Enclosing the natural occupation numbers of trans-cinnamaldehyde

trans-Cinnamaldehyde, C₉H₈O, has the SMILES O=C/C=C/c1ccccc1, whose order numbers its heavy atoms. It is held planar, with these (y, z) in Å: O1 (−0.42, 4.70), C2 (0.26, 3.69), C3 (−0.28, 2.33), C4 (0.54, 1.26), C5 (0.19, −0.16), C6 (1.22, −1.12), C7 (0.93, −2.48), C8 (−0.40, −2.91), C9 (−1.44, −1.97), C10 (−1.15, −0.61). Hydrogens lie on the outer bisectors, with C–H = 1.09 Å. Ĥ is the Coulomb Hamiltonian of 8 of its 10 valence π electrons (62 electrons in all are frozen) in 8 orbitals: π₂² π₃² π₄² π₅² of Hartree–Fock (RHF) in 6-31G, and the lowest 4 of the 5 virtual π combinations closest to the STO-3G space. Its rounded integrals define a finite-basis problem, not the continuum one. Energies are in mEh, with totals counted from E(RHF) = −420.152 Eh. The Fock levels are π₂ −522 (20% on O1), π₃ −421 (28% on C4), π₄ −354, π₅ −320 (23% on C3), π₆ 123 (23% on C4), π₇ 219, π₈ 240 (23% on C2) and π₉ 350 (29% on C3). Percentages are uncertified weights of orbitals on atoms and, below, of vectors in excitations i → a of the RHF determinant (only the largest are listed).

ψ is the lowest of 1764 ¹A′ states (in Cs), and n₁ ≥ … ≥ n₈ are the eigenvalues of its spin-summed one-electron density matrix. Given sharp floors L under its energy and β under the next level, bound them from the energies E and occupations of trial states φ: configuration interaction truncated by excitation rank. Bounds are rounded outwards. Widths are taken from the printed bounds; other table entries, intermediate steps and diagnostics use unrounded values.

As an exception, sums of occupations come from their rounded bounds. The margin (±) from Weyl's inequality is rounded up.

The second ¹A′ level (45% π₄ → π₆), rounded down, is β = 202. A verified Cholesky factorization of Ĥ − β plus a rank-one term proves that only ψ lies below it (this step needs the whole matrix, and is not timed below). A converged Temple bound gives L ≈ −66.857. By Eckart, the angle between φ and ψ has sin²θ ≤ (E − L)/(β − L). Half of any orbital's occupation is a probability, sin²α, and no measurement separates two states by more than their angle, so α moves by at most θ. By min–max this holds for each n_k.

CISD lies 4.1325 above L, so θ ≤ arcsin √(4.1325/268.857) ≈ 0.1243. Its n₅ = 0.0614 has α = 0.1761, so ψ's lies between 2 sin²(0.1761 − θ) and 2 sin²(0.1761 + θ), in [0.005, 0.176]. Its n₄ = 1.9419 has α = 1.3995, so ψ's lies between 2 sin²(1.3995 − θ) and 2 sin²(1.3995 + θ), in [1.830, 1.996]. Weyl's inequality with the trace distance gives only n₅ = 0.0614 ± 0.248, which does not even prove it positive. The last column divides by the uncertified true n₅ = 0.0742.
φ | dimension | ms to find φ | E − L | θ ≤ | true θ (uncertified) | n₄ of φ | of ψ | n₅ of φ | of ψ | width/n₅
RHF | 1 | <0.1 | 66.9 | 0.523 | 0.31 | 2 | [1.502, 2] | 0 | [0, 0.498] | 6.7
CISD | 153 | 1 | 4.13 | 0.125 | 0.059 | 1.9419 | [1.830, 1.996] | 0.0614 | [0.005, 0.176] | 2.3
CISDT | 569 | 14 | 3.48 | 0.115 | 0.053 | 1.9403 | [1.838, 1.993] | 0.0632 | [0.008, 0.167] | 2.1
CISDTQ | 1195 | 140 | 0.0780 | 0.0171 | 0.0060 | 1.9300 | [1.916, 1.942] | 0.0738 | [0.061, 0.088] | 0.36
CISDTQ5 | 1611 | 330 | 0.0533 | 0.0141 | 0.0050 | 1.9299 | [1.919, 1.940] | 0.0739 | [0.063, 0.085] | 0.30
CISDTQ56 | 1747 | 440 | 0.000178 | 0.000815 | 0.00023 | 1.9296 | [1.9290, 1.9303] | 0.0742 | [0.0735, 0.0748] | 0.018

With CISDTQ56's θ ≤ 0.000815:
occupation | φ's natural orbital | in φ | α | in ψ
n₁ | 99% π₂ | 1.98596 | 1.48692 | [1.98568, 1.98624]
n₂ | 96% π₃ | 1.95460 | 1.41955 | [1.95411, 1.95509]
n₃ | 100% π₄ | 1.94372 | 1.40225 | [1.9431, 1.9443]
n₄ | 97% π₅ | 1.92962 | 1.38209 | [1.9290, 1.9303]
n₅ | 91% π₆ | 0.07418 | 0.19380 | [0.0735, 0.0748]
n₆ | 100% π₇ | 0.05706 | 0.16973 | [0.0565, 0.0577]
n₇ | 71% π₈ | 0.04182 | 0.14511 | [0.04135, 0.04229]
n₈ | 74% π₉ | 0.01303 | 0.08081 | [0.01277, 0.01330]

The weak occupations, from n₅ on, add up to [0.1841, 0.1881], while 8 less the others gives [0.1840, 0.1882]. Between 0.02 and 1.98, a common rule for choosing active orbitals, lie n₂ to n₇, and provably no others. Lowering L by 0.1 would widen n₅ to [0.060, 0.090], by 1 to [0.035, 0.127] and by 10 to [0, 0.282].